Low levels of the isochrone potential, bounded by tangent power laws

In the continuum in three dimensions, H = −½∇² + V(r) (ħ = 1, unit mass), with V(r) = −4/(1 + √(1 + r²)). A level (n,ℓ) has n radial nodes and angular momentum ℓ. Bound (0,0), (0,1), (1,0), (0,2), (2,0), (1,2), (0,4), (1,3) and (3,0), with errors relative to each level's binding energy.

Bounds are rounded outwards (lower ones down, upper ones up). Errors and gaps come from the printed numbers.

Here V′ = 4r/((1 + √(1 + r²))²√(1 + r²)) is positive, and V″ = −4(−1 − √(1 + r²) + 2r²√(1 + r²))/((1 + r²)^(3/2) (1 + √(1 + r²))³). If V is a convex function of h(r), each tangent c + a h lies below V and bounds every level from below, by min–max. Concavity gives upper bounds. Any contact radius t is valid. The tables round the best t, and give the tangent's a and c, the level in the potential a h, and the bound that results. Errors are measured from the middle of the node count's intervals, in the last table.

For h = −1/r, rV″ + 2V′ = 4r(3 + 2r² + 3√(1 + r²))/((1 + r²)^(3/2) (1 + √(1 + r²))³) is positive, so V is convex in h. Then a = 4t³/((1 + √(1 + t²))²√(1 + t²)) and c = −4/((1 + √(1 + t²))√(1 + t²)). The Coulomb levels give E ≥ c − 0.5a²/N², with N = n + ℓ + 1. This is best where t³V′ = 4t⁴/((1 + √(1 + t²))²√(1 + t²)) equals N².
level | N | t | a | c | level of a h | lower | error
(0,0) | 1 | 1.3 | 0.7687 | −0.924 | −0.295 | −1.22 | 15%
(0,1) | 2 | 2.4 | 1.641 | −0.4274 | −0.3366 | −0.764 | 9.0%
(1,0) | 2 | 2.4 | 1.641 | −0.4274 | −0.3366 | −0.764 | 34%
(0,2) | 3 | 3.9 | 2.33286 | −0.19767 | −0.30235 | −0.501 | 5.6%
(2,0) | 3 | 3.9 | 2.33286 | −0.19767 | −0.30235 | −0.501 | 41%
(1,2) | 4 | 5.7 | 2.779 | −0.1018 | −0.2413 | −0.344 | 12%
(0,4) | 5 | 8.1 | 3.1032 | −0.05350 | −0.19260 | −0.2461 | 2.1%
(1,3) | 5 | 8.1 | 3.103 | −0.0535 | −0.1926 | −0.247 | 7.7%
(3,0) | 4 | 5.7 | 2.779 | −0.1018 | −0.2413 | −0.344 | 42%

For h = r², rV″ − V′ = −4r³(1 + 3√(1 + r²))/((1 + r²)^(3/2) (1 + √(1 + r²))³) is negative, so V is concave in h. Then a = 2/((1 + √(1 + t²))²√(1 + t²)) and c = −4/(1 + √(1 + t²)) − 2t²/((1 + √(1 + t²))²√(1 + t²)). The oscillator gives E ≤ c + M√(0.5a), with M = 4n + 2ℓ + 3. This is best where t³V′ = 4t⁴/((1 + √(1 + t²))²√(1 + t²)) equals 0.25M².
level | M | t | a | c | level of a h | upper | error
(0,0) | 3 | 1.83 | 0.1007 | −1.634 | 0.673 | −0.96 | 9.6%
(0,1) | 5 | 3.1 | 0.033877 | −1.2651 | 0.6507 | −0.614 | 12%
(1,0) | 7 | 4.8 | 0.011706 | −0.9473 | 0.5355 | −0.411 | 28%
(0,2) | 7 | 4.8 | 0.011706 | −0.9473 | 0.5355 | −0.411 | 13%
(2,0) | 11 | 9.4 | 0.0019363 | −0.5538 | 0.3423 | −0.211 | 40%
(1,2) | 11 | 9.4 | 0.0019363 | −0.5538 | 0.3423 | −0.211 | 31%
(0,4) | 11 | 9.4 | 0.0019363 | −0.5538 | 0.3423 | −0.211 | 12%
(1,3) | 13 | 12.4 | 0.0008900 | −0.4345 | 0.2742 | −0.160 | 30%
(3,0) | 15 | 16 | 0.0004301025 | −0.3449690 | 0.2199694 | −0.124 | 49%

A validated node count gives the true levels. They are shown with the gap between the best bounds above, the uncertified mean radius, and the local power 1 + rV″/V′ there:
level | E between | envelope gap | ⟨r⟩ | power
(0,0) | −1.062 and −1.061 | 24% | 1.81 | 0.20
(0,1) | −0.7012 and −0.7011 | 21% | 3.02 | −0.27
(1,0) | −0.5687 and −0.5686 | 62% | 4.27 | −0.49
(0,2) | −0.4747 and −0.4746 | 19% | 4.57 | −0.53
(2,0) | −0.3542 and −0.3541 | 82% | 7.47 | −0.72
(1,2) | −0.3069 and −0.3068 | 43% | 8.03 | −0.74
(0,4) | −0.24114 and −0.24113 | 15% | 8.94 | −0.77
(1,3) | −0.2294 and −0.2293 | 38% | 10.6 | −0.80
(3,0) | −0.24167 and −0.24166 | 91% | 11.4 | −0.82

Of the eight steps between these levels in order of energy, the envelopes prove (0,0) < (0,1). Convexity in −1/r itself (Baumgartner–Grosse–Martin) puts (1,0) above (0,1) and (1,3) above (0,4), in fact by 0.13 and 0.012. Concavity in r² puts (1,0) below (0,2), (2,0) below (1,2) and (1,2) below (0,4), in fact by 0.094, 0.047 and 0.066.